Lower bounds from smaller clusters, for a negative biexciton with hole mass 1.25 and electron mass 1 in a plane

Five point charges move in a continuous plane, with H = Σ pᵢ²/2mᵢ + Σᵢ<ⱼ qᵢqⱼ/rᵢⱼ and ħ = 1. Particles 1 to 5 have charges +1, +1, −1, −1, −1 and masses 1.25, 1.25, 1, 1, 1. E is the bottom of the spectrum, at zero total momentum. No exclusion principle is imposed, as if identical particles were bosons or all had different internal states. Labels such as 13 name groups of particles. Bound E by splitting H.

Bounds are rounded outwards (lower ones down, upper ones up). Gaps, and percentages of them, come from the printed numbers.

If H is split into pieces, E is at least the sum of their ground energies. An attraction −g/r with kinetic energy νk²/2, where the momentum k is conjugate to the separation, has the ground energy −2g²/ν. An isolated pair has ν = 1/mᵢ + 1/mⱼ:
attracting pairs | g | ν | energy alone
13, 14, 15, 23, 24, 25 | 1 | 1.8 | −10/9

Drop the repulsions (12, 34, 35, 45) and divide each particle's kinetic energy equally among its attractions. Rounded down, the pairs get ν₁₃ = ν₁₄ = ν₁₅ = ν₂₃ = ν₂₄ = ν₂₅ = 23/30, so E ≥ −2[6 × 1/(23/30)] ≥ −15.6522. Tuning the shares was found to gain under 1%.

At zero total momentum p₁ can be eliminated, and any combination Σcₙpₙ with cⱼ − cᵢ = 1 (and c₁ = 0) is conjugate to the separation of i and j. A semidefinite program picks
k₁₃ = 0.478p₂ + p₃ + 0.345p₄ + 0.345p₅, ν₁₃ = 1.163
k₁₄ = 0.478p₂ + 0.345p₃ + p₄ + 0.345p₅, ν₁₄ = 1.163
k₁₅ = 0.478p₂ + 0.345p₃ + 0.345p₄ + p₅, ν₁₅ = 1.163
k₂₃ = −0.478p₂ + 0.522p₃ − 0.134p₄ − 0.134p₅, ν₂₃ = 1.163
k₂₄ = −0.478p₂ − 0.134p₃ + 0.522p₄ − 0.134p₅, ν₂₄ = 1.163
k₂₅ = −0.478p₂ − 0.134p₃ − 0.134p₄ + 0.522p₅, ν₂₅ = 1.163
To three decimals, Σνk² is 1.594p₂² + 1.799p₃² + 1.799p₄² + 1.799p₅² + 1.597p₂·p₃ + 1.597p₂·p₄ + 1.597p₂·p₅ + 1.598p₃·p₄ + 1.598p₃·p₅ + 1.598p₄·p₅, and twice the kinetic energy is 1.6p₂² + 1.8p₃² + 1.8p₄² + 1.8p₅² + 1.6p₂·p₃ + 1.6p₂·p₄ + 1.6p₂·p₅ + 1.6p₃·p₄ + 1.6p₃·p₅ + 1.6p₄·p₅. Unrounded, the latter minus the former is positive semidefinite. So E ≥ −2[6 × 1/1.163] ≥ −10.3182.

A triple can also keep part of a repulsion. Each takes a positive part of the kinetic form, which fixes its three ν (rounded here, with their shares of the isolated values; the rest of each is spent in triples that lack that pair). Its energy is at least inf (hφ)/φ for its Hamiltonian h and any φ > 0 (Barta). Here log φ is a polynomial of 255 terms in compactified distances, and Bernstein expansions verify the infimum. With optimized shares:
134 (and likewise 135, 145, 234, 235, 245): potential −0.37/r₁₃ − 0.37/r₁₄ + 0.5/r₃₄, with ν₁₃ = 0.5368 (30%), ν₁₄ = 0.5368 (30%), ν₃₄ = 0.1140 (5.7%). Its pair 13 alone would have −0.5101, and the triple is above −0.51617.
123 (and likewise 124, 125): potential −0.26/r₁₃ − 0.26/r₂₃ + (1/3)/r₁₂, with ν₁₃ = 0.4448 (25%), ν₂₃ = 0.4448 (25%), ν₁₂ = 0.0209 (1.3%). Its pair 13 alone would have −0.3040, and the triple is above −0.33362.
So E ≥ −6 × 0.51617 − 3 × 0.33362 ≥ −4.0979.

From above, 300 correlated Gaussians give E ≤ −2.7467, in ball arithmetic. Relative to that energy:
pieces | E ≥ | gap | seconds
pairs, equal shares | −15.6522 | 470% | –
pairs, mixed momenta | −10.3182 | 276% | 0.03
triples | −4.0979 | 49% | 89
Thus −4.0979 ≤ E ≤ −2.7467, from the row for triples. Triples close 82% of the gap that pairs leave.

The rest is uncertified. The triples' own trial energies add up to −4.0555, so up to about 3.1% of their gap comes from bounding them, and the rest from the splitting. With the repulsions dropped, the best triples would give about −9.81. In the Gaussian state the repulsion is 1.01 (12) and 2.44 (34, 35, 45), or 46% of the pairs' gap of 7.5715. Each triple's mean in that state exceeds its bound. The last column is the loss, relative to |E|, of the best splitting without that triple and its copies.
triple | mean | excess, over all copies | loss without it
134 (×6) | −0.35424 | 0.97158 | 122%
123 (×3) | −0.20712 | 0.37950 | 36%

The relaxations' optimal ⟨1/r⟩, beside the Gaussian state's:
pairs | coupling | pairs' optimum | triples' optimum | Gaussians
12 | +1 | dropped | 0.72 | 1.01
13, 14, 15, 23, 24, 25 | −1 | 3.44 | 1.7 | 1.49
34, 35, 45 | +1 | dropped | 0.53 | 0.813